Weighted clusters for the spin-1/2 J–Q model on the staggered dimer cubic lattice, J = (0.3, 1, 0.4), Q = 0.5

Spins 1/2 sit on the infinite staggered dimer cubic lattice. Its 3D cell has two sites (A1, A2), and A2(−1,1,1) is A2 shifted by (−1,1,1) cells. Each cell's six bonds form three symmetry classes:
class 1, J₁ = 0.3: A1–A2 (making dimers)
class 2, J₂ = 1: A1–A2(−1,1,1) (making dimers)
class 3, J₃ = 0.4: A1–A2(−1,0,0), A1–A2(0,0,1), A1–A2(−1,1,0), A1–A2(0,1,1) (making sheets)
H = Σ J Sᵢ·Sⱼ − Q Σ R counts each bond once, with Q = 0.5 and ħ = 1. Each cell has a term R on the rings A1–A2(−1,1,0)–A1(0,1,0)–A2(0,1,1) and A1–A2(0,0,1)–A1(1,0,1)–A2(0,1,1). On a ring 1–2–3–4, R = Π₁₂Π₃₄ + Π₁₄Π₂₃, with the singlet projector Πᵢⱼ = 1/4 − Sᵢ·Sⱼ. Bound the ground-state energy per site, e.

Bounds are rounded outwards (lower ones down, upper ones up). Unless stated otherwise, gaps and percentages come from the printed numbers.

Let c₁, c₂, c₃ be the means of ⟨S·S⟩ over each class and r that of ⟨R⟩ over the rings. Then e = 0.15 c₁ + 0.5 c₂ + 0.8 c₃ − 0.5 r. One bond has S·S = −3/4, 1/4 at total spin 0, 1, with levels −0.225, 0.075 in class 1; −0.75, 0.25 in class 2; −0.3, 0.1 in class 3. R lies between 0 and 3/2. Term by term, e ≥ −(1/2) × 0.225 − (3/2) × 0.75 − 2 × 0.3 = −1.8375.

Any state bounds e from above. These repeat a unit along the given cell vectors, perhaps with commuting or disjoint gates on top, so that interval arithmetic can evaluate them on the infinite lattice.
optimized unit | repeated by | e ≤
two unentangled spins | (1,0,0) (0,1,0) (0,0,1) | −0.6125 + 10⁻⁶
one 16-site cluster | (2,−2,0) (1,1,0) (1,0,2) | −0.6904
one 16-site cluster joined by four 4-site gates | (2,−2,0) (1,1,0) (1,0,2) | −0.7365

For Anderson's cluster bound, spread one cell's total couplings, 0.3 for c₁, 1 for c₂, 1.6 for c₃ and −1 for r, over the matching terms in a cluster, to make an operator W. Averaged over its symmetry copies, ⟨W⟩ = 2e in the ground state, so e ≥ λ/2 for its lowest eigenvalue λ. The weights can be tuned, and other terms added with weights that cancel over equivalent places, since neither changes that average. These are five of 38 clusters tried with tuned weights, each the best trade-off of bound and simplicity in its size range, except IV, picked as a weaker contrast:
I, a class-3 bond with seven of its ten neighbours: A1, A2(−1,0,0), A1(−1,0,0), A2(−1,1,1), A1(0,−1,0), A1(−1,0,−1), A2(0,0,1), A2(−1,1,0), A1(0,−1,−1)
II, A1 with its six neighbours and four further sites: A1, A2(−1,1,1), A2, A2(−1,0,0), A2(0,0,1), A2(−1,1,0), A2(0,1,1), A1(0,1,0), A1(0,−1,0), A1(1,0,1), A1(−1,0,−1)
III, A1 with its six neighbours and five further sites: A1, A2(−1,1,1), A2, A1(−1,1,1), A2(−1,0,0), A2(0,0,1), A2(−1,1,0), A2(0,1,1), A1(0,1,0), A1(0,−1,0), A1(1,0,1), A1(−1,0,−1)
IV, a class-3 square with eight of its 16 neighbours: A1, A2(−1,0,0), A1(0,−1,0), A2(0,0,1), A1(1,−1,0), A1(0,−1,−1), A2(−1,0,1), A2(−1,1,1), A2, A1(−1,0,0), A1(0,0,1), A2(0,−1,0)
V, A1 with its six neighbours and nine further sites: A1, A2(−1,1,1), A2, A1(−1,1,1), A2(−1,0,0), A2(0,0,1), A2(−1,1,0), A2(0,1,1), A1(−1,0,0), A1(0,0,1), A1(−1,1,0), A1(0,1,1), A1(0,1,0), A1(0,−1,0), A1(1,0,1), A1(−1,0,−1)

The table has certified lower bounds on e, with the number of free weights in brackets. The gap is from a row's best bound to the best trial state's energy, relative to 0.6740, that state's depth below the infinite-temperature energy −0.0625.
cluster | sites | bonds by class | equal weights | tuned weights | added pair terms | added four-site terms | gap | seconds
I | 9 | 1+2+8 | −1.1039 | −0.9698 (5) | −0.9602 (13) | −0.9583 (79) | 33% | 0.6
II | 11 | 1+1+12 | −0.9844 | −0.8741 (1) | −0.8667 (4) | −0.8654 (12) | 19% | 0.7
III | 12 | 2+1+12 | −0.9957 | −0.8741 (2) | −0.8652 (6) | −0.8640 (14) | 19% | 2
IV | 12 | 4+4+12 | −1.1859 | −1.1757 (2) | −1.1756 (5) | −1.1755 (29) | 65% | 1
V | 16 | 6+1+16 | −0.9523 | −0.8647 (4) | −0.8405 (15) | not run | 15% | 26
On V, tuned weights close 41% of the gap from −0.9523 and added pair terms 11%. The 11 sites of II beat the 12 of IV by 0.3101.

Number the sites of V from 1 to 16. Each row's terms share its weight evenly.
for | terms | equal weight | mean in a ground state of that W | tuned weight
c₁ | 1–3 | 0.05 | −0.151 | 0.42
c₁ | 2–4 | 0.05 | −0.193 | 0.04
c₁ | 5–9, 6–10, 7–11, 8–12 | 0.2 | −0.205 | −0.16
c₂ | 1–2 | 1 | −0.448 | 1
c₃ | 1–5, 1–6, 1–7, 1–8 | 0.4 | −0.275 | 2.16
c₃ | 2–9, 2–10, 2–11, 2–12 | 0.4 | −0.272 | 0.6
c₃ | 5–14, 5–16, 6–14, 6–15, 7–13, 7–16, 8–13, 8–15 | 0.8 | −0.418 | −1.16
r | 1–6–15–8, 1–7–13–8, 14–5–1–6, 16–5–1–7 | −1 | 0.845 | −1
Equal weights let c₃ be −0.418 on 5–14 but −0.272 on the equivalent 2–9. Tuning gives these two terms the weights −0.15 and 0.15, and both means become −0.339 in a mixture of the tuned W's lowest states. For total Sᶻ = 0, 1, 2, 3, 4, W's lowest levels are −1.7292, −1.7292, −1.7292, −1.7029, −1.6641, and no other sector goes below the least of them. With these rounded weights, interval Cholesky factorization proves W ≥ −1.7293, so e ≥ −0.8647.

That optimum still tells apart operators that the lattice makes equivalent. Added terms equalize the sets (a), (b) and (c) in turn, each the best of up to four tried, using seven of the eleven further free weights.
set | added terms | mean just before its turn | weight
(a) | S·S on 1–13, 1–14, 1–15, 1–16 | 0.198 | −0.913
(a) | S·S on 5–6, 5–7, 6–8, 7–8 | 0.234 | 0.774
(a) | S·S on 9–10, 9–11, 10–12, 11–12 | 0.248 | 0.139
(b) | S·S on 1–9, 1–10, 1–11, 1–12 | 0.198 | −1.272
(b) | S·S on 2–5, 2–6, 2–7, 2–8 | 0.212 | 0.806
(b) | S·S on 3–5, 3–6, 3–7, 3–8 | 0.225 | 0.156
(b) | S·S on 4–9, 4–10, 4–11, 4–12 | 0.225 | 0.041
(b) | S·S on 9–14, 9–16, 10–14, 10–15, 11–13, 11–16, 12–13, 12–15 | 0.223 | 0.269
(c) | S·S on 3–9, 3–10, 3–11, 3–12 | −0.327 | −0.066
(c) | S·S on 4–5, 4–6, 4–7, 4–8 | −0.174 | 0.066
The eight earlier weights are now 0.295, 0.009, −0.004, 1, 2.888, −0.028, −1.26, −1. With this rounding, W ≥ −1.6831, so e ≥ −0.8416, a gain of 0.0231. With unrounded weights, the three steps bring 60%, 26% and 14% of the gain. The table's −0.8405 comes from a separate certificate, with all 15 free weights tuned to seven decimals.

The best lower bound is the table's entry for V with added pair terms, whose certificate isn't printed. So −0.8405 ≤ e ≤ −0.7365, which is 0.1240 to 0.2280 below the unentangled state's −0.6125. Diagonalizing 20 sites with periods (2,1,1) (2,−2,0) (1,0,2) gives an uncertified −0.8256.
uncertified mean | optimum of cluster V | best trial state | difference × coefficient in e
c₁ | −0.2014 | −0.2006 | 0.0001
c₂ | −0.3109 | −0.3040 | 0.0035
c₃ | −0.3331 | −0.2964 | 0.0294
r | 0.7766 | 0.6347 | 0.0710
The last column adds up to 0.1040, which is cluster V's gap.

Retuning cluster II, without added terms, at other values of Q gives these bounds, beside its uncertified means:
Q | e ≥ | c₁ | c₂ | c₃ | r
−0.1 | −0.4704 | −0.23 | −0.59 | −0.23 | 0.44
0.1 | −0.5783 | −0.23 | −0.48 | −0.30 | 0.63
0.3 | −0.7174 | −0.22 | −0.39 | −0.33 | 0.75
0.7 | −1.0398 | −0.18 | −0.28 | −0.35 | 0.84
0.9 | −1.2106 | −0.17 | −0.25 | −0.36 | 0.86
1.3 | −1.5603 | −0.15 | −0.21 | −0.36 | 0.88
Used as a trial state at another Q, the original ground state has energy e + (−r)(Q − 0.5), which can't be below that row's bound. Since e ≤ −0.7365, Q = 1.3 gives r ≤ (−1.5603 + 0.7365)/(−0.8) ≤ 1.030 and Q = −0.1 gives r ≥ (−0.4704 + 0.7365)/0.6 ≥ 0.443.